Bounds on the spread of a 5σ hole in HBS

HBS is linear, in the order H–B–S along z. It has B–H = 1.19 Å and B–S = 1.61 Å. Ĥ is the Coulomb Hamiltonian of 10 electrons (12 more are frozen) in 9 orbitals: 5σ² 6σ² 7σ² 2π⁴ of Hartree–Fock (RHF) in cc-pVDZ, and the 4 virtual combinations closest to the STO-3G space. Its rounded integrals define a finite-basis problem, not the continuum one. Energies are in eV, with totals counted from E(RHF) = −422.815 Eh. The Fock levels are 5σ −26.34 (71% on S), 6σ −17.85 (48% on B), 7σ −14.06 (71% on S), 2π −10.88 (75% on S), 3π 5.61 (76% on B), 8σ 11.66 (49% on B) and 9σ 22.80 (51% on B). Percentages are uncertified weights of orbitals on atoms and, below, of vectors in excitations i → a of the RHF determinant (only the largest are listed).

ψ is the lowest of 1436 ¹A₁ states (in C₂v). An electron is suddenly removed from 5σ. Bound the probability F(t) that the ion is left less than t above ψ, from k Lanczos steps on the normalized hole state. Their diagonal and off-diagonal elements a_k and b_k are fixed by its first 2k energy moments (ψ comes from an untimed, verified diagonalization). Bounds are rounded outwards. Widths are taken from the printed bounds; other table entries, intermediate steps and diagnostics use unrounded values.

The 5σ spin orbital has occupation 0.9961, and its hole spreads over 2308 ²A₁ states with mean a₁ = 26.678, against Koopmans' 26.34. The variance, b₁² = 4.529², is 16% 7σ 2π → 3π, 14% 5σ 2π → 3π and 13% 6σ 2π → 3π. By Cantelli, F(19) ≤ 4.529²/(4.529² + 7.678²) ≈ 0.259 and F(43) ≥ 16.322²/(4.529² + 16.322²) ≈ 0.928.

With a₂ = 40.207 and b₂ = 13.331, the orthonormal polynomials at t = 31 are p₁ = 4.322/4.529 = 0.9543 and p₂ = (−9.207×0.9543 − 4.529)/13.331 = −0.9988. So a line at 31 can hold at most 1/(1 + 0.9543² + 0.9988²) < 0.345. It does so when the Lanczos matrix is extended to 3×3 with the diagonal element 31 − 13.331×0.9543/(−0.9988) ≈ 43.7, which gives the rounded weights 0.6454 at 23.9, 0.3439 at 31 and 0.0108 at 55.7. By the Chebyshev–Markov–Stieltjes inequalities, its weight below t, without and with that line, encloses the true one: F(31) is in [0.645, 0.990]. No gap is needed.

The chain goes on with (a, b) = (46.3, 17.3), (60.0, 24.3), …, and 32 steps take 180 ms. The table bounds F(t), and its last row the most that any cell of a fine partition of the energy axis can hold:
t | k = 1 | k = 2 | k = 4 | k = 8 | k = 16 | k = 32
19 | [0, 0.259] | [0, 0.107] | [0, 0.048] | [0, 0.034] | [0, 0.004] | [0, 0.002]
23 | [0, 0.603] | [0, 0.463] | [0, 0.441] | [0.003, 0.388] | [0.090, 0.303] | [0.178, 0.270]
25 | [0, 0.880] | [0, 0.875] | [0.021, 0.802] | [0.060, 0.724] | [0.210, 0.428] | [0.244, 0.327]
27 | [0.004, 1] | [0.121, 0.974] | [0.227, 0.941] | [0.256, 0.926] | [0.276, 0.911] | [0.321, 0.882]
29 | [0.207, 1] | [0.444, 0.984] | [0.478, 0.978] | [0.555, 0.965] | [0.749, 0.940] | [0.835, 0.924]
31 | [0.476, 1] | [0.645, 0.990] | [0.673, 0.986] | [0.756, 0.974] | [0.860, 0.954] | [0.897, 0.935]
35 | [0.771, 1] | [0.814, 0.998] | [0.869, 0.991] | [0.900, 0.984] | [0.920, 0.976] | [0.930, 0.967]
43 | [0.928, 1] | [0.929, 1] | [0.957, 0.998] | [0.963, 0.997] | [0.972, 0.994] | [0.977, 0.990]
any one line | ≤ 1 | ≤ 0.96 | ≤ 0.80 | ≤ 0.72 | ≤ 0.65 | ≤ 0.58

Diagonalization (uncertified) finds the main lines 0.24 at 22.21 (48% 6σ 2π → 3π), 0.075 at 26.26 (45% 6σ 2π → 3π), 0.43 at 26.99 (40% 5σ hole) and 0.070 at 28.12 (34% 6σ 2π² → 3π²). The widest interval left, at t = 27, is 0.01 eV from the line at 26.99. No line has half the weight, but 32 steps do not prove it.

For each hole, the same bounds on F at a window's two ends bound the weight in it:
hole | occupation | a₁ | b₁ | k | heaviest Ritz line | window | weight in it
5σ | 0.996 | 26.68 | 4.53 | 32 | 0.336 at 27.64 | 26 to 30 | [0.374, 0.677]
6σ | 0.989 | 17.74 | 4.71 | 32 | 0.870 at 16.27 | 14 to 18 | [0.869, 0.871]
7σ | 0.991 | 14.60 | 4.63 | 32 | 0.948 at 13.68 | 12 to 16 | [0.947, 0.949]
2π | 0.979 | 11.57 | 3.20 | 32 | 0.971 at 11.08 | 9 to 13 | [0.970, 0.971]